Free energy of a lattice gas with plaquette interactions

Each site of the infinite square lattice is empty (0) or occupied (1). Every 2×2 block has Boltzmann weight 2 with just an adjacent pair or three particles; 1 with just a diagonal pair or four particles; and is otherwise forbidden. Bound κ = lim Z^(1/N), where Z sums these weights on a rectangle of N sites with free boundaries. The free energy per site is −kT ln κ.

Bounds are rounded outwards (lower ones down, upper ones up). Gaps and percentages come from the printed numbers.

Let λₙ and μₙ be the growth factors of Z per row on an open strip and on a cylinder, with rows of n sites. Building Z column by column instead uses a matrix S that is symmetric, because the weights are mirror symmetric. Rayleigh's principle for S, with half of a strip as trial vector, gives κ^(n−m) ≥ λₙ/λₘ for odd m < n, and tr Sⁿ gives κⁿ ≤ μₙ for even n (Calkin–Wilf).

Each growth factor is the top eigenvalue of a transfer matrix T. Rows equivalent under spatial symmetry form one class. Entry (i, j) sums the weights of all rows of class j that can follow one of class i. Rows that are forbidden, or that nothing can follow, are left out.

Strip of 1, on 0, 1: T = [1 1; 1 1], so λ₁ = 2.
Strip of 2, on 00, 01, 11: T = [0 0 2; 0 3 2; 2 4 1] has the characteristic factor x² − 3x − 12, so λ₂ = (3 + √57)/2 ≈ 5.2749.
Cylinder of 2, joined both ways round, on 00, 01, 11: T = [0 0 4; 0 5 4; 4 8 1] has the characteristic factor x³ − 6x² − 43x + 80, so μ₂ ≈ 9.6086.
Strip of 3, on 000, 001, 010, 011, 101, 111: T = [0 0 0 0 0 4; 0 0 0 2 0 4; 0 0 4 8 1 4; 0 2 4 6 2 2; 0 0 1 4 4 4; 4 8 4 4 4 1] maps (14, 20, 55, 47, 40, 54) to (216, 310, 852, 730, 619, 838), so 216/14 ≤ λ₃ ≤ 730/47. Numerically, λ₃ ≈ 15.509.
Cylinder of 3, on 000, 001, 011, 111: T = [0 0 0 8; 0 0 2 8; 0 2 12 4; 8 24 12 1] maps (14, 16, 20, 37) to (296, 336, 420, 773), so 773/37 ≤ μ₃ ≤ 296/14. Numerically, μ₃ ≈ 20.966.
Strip of 4, on 0000, 0001, 0010, 0011, 0101, 0110, 0111, 1001, 1011, 1111: T = [0 0 0 0 0 0 0 0 0 8; 0 0 0 0 0 0 4 0 0 8; 0 0 0 0 0 0 8 0 2 8; 0 0 0 4 0 0 8 0 4 4; 0 0 0 0 9 4 12 0 10 8; 0 0 0 0 8 4 8 2 8 4; 0 4 8 8 12 4 6 4 10 2; 0 0 0 0 0 2 8 0 0 8; 0 0 2 4 10 4 10 0 8 4; 8 16 16 8 16 4 4 8 8 1] maps (2, 3, 4, 4, 9, 7, 9, 4, 8, 11) to (88, 124, 176, 164, 385, 288, 384, 174, 340, 475), so 164/4 ≤ λ₄ ≤ 176/4. Numerically, λ₄ ≈ 42.635.
Cylinder of 4, on 0000, 0001, 0011, 0101, 0111, 1111: T = [0 0 0 0 0 16; 0 0 0 0 4 16; 0 0 4 0 16 8; 0 0 0 17 40 16; 0 4 16 20 28 4; 16 64 32 32 16 1] maps (13, 15, 16, 45, 36, 55) to (880, 1024, 1080, 3085, 2444, 3751), so 1080/16 ≤ μ₄ ≤ 3085/45. Numerically, μ₄ ≈ 68.138.

Each eigenvalue lies between a Rayleigh quotient and the largest ratio (Tv)ᵢ/vᵢ of a positive vector (Collatz–Wielandt), and what follows uses those enclosures unrounded, or the exact values. The table skips some odd n, takes the best m, and gives the least gap so far in ln κ over the estimated entropy, Δ ≈ 0.47 per site.
n | m | κ ≥ | κ ≤ | gap/Δ | time
2 | 1 | 2.6374 | 3.0998 | 34% | <0.01 s
3 | 1 | 2.7846 | – | 23% | <0.01 s
4 | 1 | 2.7727 | 2.8731 | 6.7% | <0.01 s
5 | 3 | 2.8163 | – | 4.2% | <0.01 s
6 | 3 | 2.8077 | 2.8404 | 1.8% | <0.01 s
8 | 5 | 2.8191 | 2.8327 | 1.0% | <0.01 s
10 | 7 | 2.8244 | 2.8305 | 0.46% | 0.01 s
12 | 9 | 2.8269 | 2.8298 | 0.22% | 0.04 s
14 | 11 | 2.82817 | 2.82947 | 0.098% | 0.2 s
15 | 13 | 2.82899 | – | 0.036% | 0.1 s
16 | 13 | 2.82876 | 2.82938 | 0.029% | 0.9 s

Parity matters here: λ₃/λ₂ = 2.940 exceeds κ and μ₃^(1/3) = 2.757 is below κ. In ln κ, the row n = 4 lies 4.3% of Δ below the best lower bound and 3.3% above the best upper one, whereas the naive λ₄^(1/4) = 2.555 lies 22% below the lower.

Altogether 2.82899 ≤ κ ≤ 2.82938, so 1.03991 ≤ ln κ ≤ 1.04006. Averaging each interaction independently, like Pauling, gives κ ≈ 2 × 19/16 = 2.3750, whose logarithm lies 37% of Δ below the lower bound.